How a potential on H polarizes the rest of NH₂Br

NH₂Br has the mirror plane yz, with z pointing from N to Br and the NH₂ bisector tilted by ω from −z towards +y. It has N–H = 1.03 Å, N–Br = 1.92 Å, ∠HNH = 105° and ω = 68°. Ĥ is the Coulomb Hamiltonian of 14 electrons (30 more are frozen) in 10 orbitals: 12a′² 13a′² 5a″² 14a′² 15a′² 6a″² 16a′² of Hartree–Fock (RHF) in cc-pVDZ, and the 3 virtual combinations closest to the STO-3G space. Its rounded integrals define a finite-basis problem, not the continuum one. Energies are in Eh, with totals counted from E(RHF) = −2627.960 Eh. The Fock levels are 12a′ −1.191 (58% on N), 13a′ −0.961 (77% on Br), 5a″ −0.677 (57% on N), 14a′ −0.569 (57% on N), 15a′ −0.494 (53% on N), 6a″ −0.414 (96% on Br), 16a′ −0.387 (74% on Br), 17a′ 0.212, 18a′ 0.551 (59% on H) and 7a″ 0.572 (59% on H). Percentages are uncertified weights of orbitals on sets of like atoms and, below, of vectors in excitations i → a of the RHF determinant (only the largest are listed).

ψ is the lowest of 2528 ¹A′ states (in Cs), with energy E₀. Let O_b be the number of valence electrons on atom b, in Löwdin-orthogonalized projections of the valence STO-3G functions. Adding −εO_a to Ĥ, where a is one of the H atoms, changes ⟨O_b⟩ by εR_b to first order. Bound R_b, first when b is one of the H atoms, 2 bonds away. Bounds are rounded outwards. Widths are taken from the printed bounds; other table entries, intermediate steps and diagnostics use unrounded values.

As an exception, the self-response's ratio to the uncoupled one comes from the printed numbers. Its range is rounded outwards.

R_b = 2⟨f|K⁻¹|g⟩, where K = Ĥ − E₀, and f and g are the parts of O_aψ and O_bψ orthogonal to ψ. An untimed diagonalization, then verified, supplies ψ and the gap in K ⪰ Δ for each symmetry in which f has a part:
symmetry | states | lowest state | Δ | f consists of | ‖f‖ | ‖g‖ | ⟨f, g⟩
¹A′ | 2527 | 88% 16a′ → 17a′ | 0.240 | 44% 5a″ → 7a″ and 28% 12a′ → 18a′ | 0.432 | 0.432 | 0.1866
¹A″ | 2422 | 89% 6a″ → 17a′ | 0.272 | 45% 5a″ → 18a′ and 27% 12a′ → 7a″ | 0.4608 | 0.4608 | −0.2124

For any x and y, with residuals r = f − Kx and s = g − Ky, J = ⟨f, y⟩ + ⟨x, s⟩ is off by ⟨r|K⁻¹|s⟩. As ‖2K⁻¹ − 1/Δ‖ ≤ 1/Δ, R_b lies in 2J + (⟨r, s⟩ ± ‖r‖‖s‖)/Δ, summed over symmetries (Barnsley–Robinson). With x = y = 0 this is (0.1866 ± 0.4320×0.4320)/0.240 + (−0.2124 ± 0.4608×0.4608)/0.272 ≈ [−1.57, 1.56]. Taking x = f/ω, with f's mean excitation energy ω = 1.11 and 0.976, and y likewise, gives −0.0995 + (0.01046 ± 0.1023×0.1023)/0.240 + (−0.01239 ± 0.1113×0.1113)/0.272 ≈ [−0.20, −0.01]. Later rows make J stationary in larger spaces: the span of O_cψ over all atoms c, or excitations of the determinant. Widths are relative to the uncertified R_b = −0.0961.
x and y | dimension | ms | 2J | centre shift | ± | R_b | relative width | R_a
x = y = 0 | 0 | 47 | 0 | −0.003 | 1.558 | [−1.57, 1.56] | 3260% | [0.00, 3.12]
x ∝ f, y ∝ g | 2 | 70 | −0.1 | −0.002 | 0.089 | [−0.20, −0.01] | 198% | [0.77, 0.95]
span of all O_cψ | 3 | 76 | −0.089 | −0.01 | 0.081 | [−0.19, −0.01] | 187% | [0.78, 0.95]
singles | 21 | 180 | −0.096 | 0.056 | 0.367 | [−0.41, 0.33] | 770% | [0.73, 1.47]
up to doubles | 252 | 220 | −0.098 | 0.063 | 0.319 | [−0.36, 0.29] | 676% | [0.74, 1.39]
up to triples | 1183 | 240 | −0.0972 | 0.0091 | 0.0142 | [−0.103, −0.073] | 31% | [0.816, 0.845]
up to quadruples | 2989 | 580 | −0.097 | 0.007 | 0.0081 | [−0.099, −0.081] | 19% | [0.817, 0.834]
up to quintuples | 4459 | 1100 | −0.09613 | 0.000062 | 0.000077 | [−0.09615, −0.09599] | 0.17% | [0.81839, 0.81855]

2J is no bound off the diagonal: it is too high in the row 'span of all O_cψ' and too low in 'x ∝ f, y ∝ g'. The 3 vectors made from the correlated ψ give an interval 3.6 times narrower than the 252 excitations of the determinant.

For all atoms, beside the uncertified sum over uncoupled RHF orbitals:
b | bonds from H | ⟨f, g⟩ | uncoupled | x ∝ f, y ∝ g | span of all O_cψ | up to quintuples | first of all the trial spaces to fix the sign
H | 0 | 0.3990 | 0.724 | [0.77, 0.95] | [0.78, 0.95] | [0.81839, 0.81855] | x ∝ f, y ∝ g
N | 1 | −0.3384 | −0.710 | [−0.66, −0.46] | [−0.62, −0.47] | [−0.53132, −0.53091] | x ∝ f, y ∝ g
Br | 2 | −0.0347 | −0.011 | [−0.29, −0.09] | [−0.30, −0.13] | [−0.19139, −0.19118] | x ∝ f, y ∝ g
H | 2 | −0.0258 | −0.003 | [−0.20, −0.01] | [−0.19, −0.01] | [−0.09615, −0.09599] | x ∝ f, y ∝ g

Alternation of the sign with the number of bonds provably fails at Br and the H 2 bonds away. By the best bounds on R_a, the self-response is 1.13 to 1.14 times the uncoupled one.